Lowest level of a polyomino of 17 squares with free and repulsive walls

· · A B · ·
· · C D · ·
E F G H I J
K L M N O ·
· P Q · · ·

In the union of these 17 unit squares, a particle has the energy ∫|∇ψ|² + ∮αψ², so that ∂ψ/∂n + αψ = 0 on the boundary. Here α = 3 along the left of EK and the bottom of K; and α = 0 (free, or Neumann) on every other wall. Bound the lowest eigenvalue λ, in the continuum. Also bound s = ∫ψ² over the walls with α = 3, for the normalized ground state.

Bounds are rounded outwards (lower ones down, upper ones up). Gaps and the bounds on s come from the printed numbers.

A constant ψ gives λ ≤ (3×3)/17 = 9/17. Along a straight run of squares, the energy per unit probability is at least the lowest level of an interval with the same length and end coefficients.

direction | runs | length | α at the ends | level ≥
along x | AB, CD, PQ | 2 | 0, 0 | 0
along x | EFGHIJ | 6 | 0, 3 | 0.0615
along x | KLMNO | 5 | 0, 3 | 0.0867
along y | ACGMQ | 5 | 0, 0 | 0
along y | BDHN | 4 | 0, 0 | 0
along y | EK | 2 | 0, 3 | 0.4553
along y | FLP | 3 | 0, 0 | 0
along y | IO | 2 | 0, 0 | 0
along y | J | 1 | 0, 0 | 0

No square's two runs are cheaper than A's, so slicing gives only λ ≥ 0.

From above, try a piecewise bilinear ψ with these corner values:

 ·  · 18 18 18  ·  ·
 ·  · 17 17 18  ·  ·
 2  7 13 16 17 19 19
 2  6 11 15 17 18 19
 0  5 10 13 17 18  ·
 ·  9 10 11  ·  ·  ·

Summed over A to Q, ∫|∇ψ|² = (6 + 4 + 60 + 12 + 124 + 196 + 88 + 16 + 16 + 4 + 136 + 156 + 88 + 64 + 6 + 94 + 34)/6 = 184 and ∫ψ² = (11028 + 11344 + 8958 + 10410 + 712 + 3178 + 6850 + 9514 + 11350 + 12658 + 448 + 2382 + 5446 + 8680 + 11028 + 2644 + 4372)/36 = 20167/6. The integral of ψ² is 41/3 where α = 3. So λ ≤ 1350/20167 ≤ 0.06695.

Hersch's method gives each shared edge its own number p, and adds p∫ψ² over that edge to the energy on one side and −p∫ψ² on the other, which changes nothing in total. Each square then separates into intervals with these Robin coefficients at their ends (α at walls), and λ is at least the lowest square's level. The table gives each interval's two coefficients and its ground state, with rounded constants and coordinates measured within the square, and adds up the exact levels, each rounded down.

square | x ends: ground state | y ends: ground state | level ≥
A | (0, −0.01): cosh(0.100x) | (0.066, 0): cos(0.254(1−y)) | −0.0101 + 0.0645 = 0.0544
B | (0.01, 0): cos(0.0998(1−x)) | (0.046, 0): cos(0.213(1−y)) | 0.0099 + 0.0453 = 0.0552
C | (0, −0.069): cosh(0.266x) | (0.211, −0.066): cos(0.354y − 0.54) | −0.0707 + 0.1249 = 0.0542
D | (0.069, 0): cos(0.260(1−x)) | (0.035, −0.046): cosh(0.113y + 0.32) | 0.0674 − 0.0127 = 0.0547
E | (3, −0.749): sin(0.0478x + 0.016) | (0.053, 0): cos(0.228(1−y)) | 0.0022 + 0.0520 = 0.0542
F | (0.749, −0.463): sinh(0.236x + 0.33) | (0.115, 0): cos(0.333(1−y)) | −0.0556 + 0.1107 = 0.0551
G | (0.463, −0.132): cos(0.493x − 0.75) | (0.042, −0.211): cosh(0.434y + 0.097) | 0.2426 − 0.1884 = 0.0542
H | (0.132, −0.079): cos(0.205x − 0.57) | (0.05, −0.035): cos(0.115y − 0.41) | 0.0418 + 0.0131 = 0.0549
I | (0.079, −0.056): cos(0.136x − 0.53) | (0.037, 0): cos(0.191(1−y)) | 0.0184 + 0.0365 = 0.0549
J | (0.056, 0): cos(0.234(1−x)) | (0, 0): 1 | 0.0549
K | (3, −1.244): sinh(1.13x + 0.40) | (3, −0.053): sin(1.16y + 0.37) | −1.2826 + 1.3385 = 0.0559
L | (1.244, −0.285): sin(0.674x + 0.50) | (−0.266, −0.115): cosh(0.632(1−y) − 0.18) | 0.4545 − 0.3999 = 0.0546
M | (0.285, −0.227): sinh(0.0810x + 0.29) | (0.109, −0.042): cos(0.247y − 0.42) | −0.0066 + 0.0610 = 0.0544
N | (0.227, −0.095): cos(0.325x − 0.61) | (0, −0.05): cosh(0.225y) | 0.1057 − 0.0509 = 0.0548
O | (0.095, 0): cos(0.303(1−x)) | (0, −0.037): cosh(0.194y) | 0.0920 − 0.0375 = 0.0545
P | (0, −0.178): cosh(0.435x) | (0, 0.266): cos(0.494y) | −0.1891 + 0.2440 = 0.0549
Q | (0.178, 0): cos(0.410(1−x)) | (0, −0.109): cosh(0.336y) | 0.1679 − 0.1131 = 0.0548

Hence λ ≥ 0.0542, set by C, E and G. Subdividing tightens this. Each row below uses the optimal p on its grid for the lower bound, and Rayleigh–Ritz with piecewise biquadratic functions for the upper one. Graded parts grow as 1:3:5:… from both ends.

parts per side | numbers p | functions | lower | upper | gap/upper | time
1 | 23 | 91 | 0.0547 | 0.0612 | 11% | 10 ms
2 equal | 114 | 317 | 0.0573 | 0.0603 | 5.0% | 20 ms
4 graded | 500 | 1177 | 0.05890 | 0.05972 | 1.4% | 50 ms
8 graded | 2088 | 4529 | 0.05941 | 0.05963 | 0.37% | 0.2 s
16 graded | 8528 | 17761 | 0.059555 | 0.059611 | 0.094% | 1.0 s

If α = 3 is changed to β, the old ground state shows that the new level is at most 0.059611 + (β − 3)s.

β | lower | upper | hence
1.5 | 0.053335 | 0.053402 | s ≤ 0.00419
2.7 | 0.058725 | 0.058818 | s ≤ 0.00296
3.3 | 0.06019 | 0.06030 | s ≥ 0.00193
4.5 | 0.06214 | 0.06227 | s ≥ 0.00168

The best biquadratic trial state has s = 0.00244, with 55.2% along the bottom of K and 44.8% along the left of EK.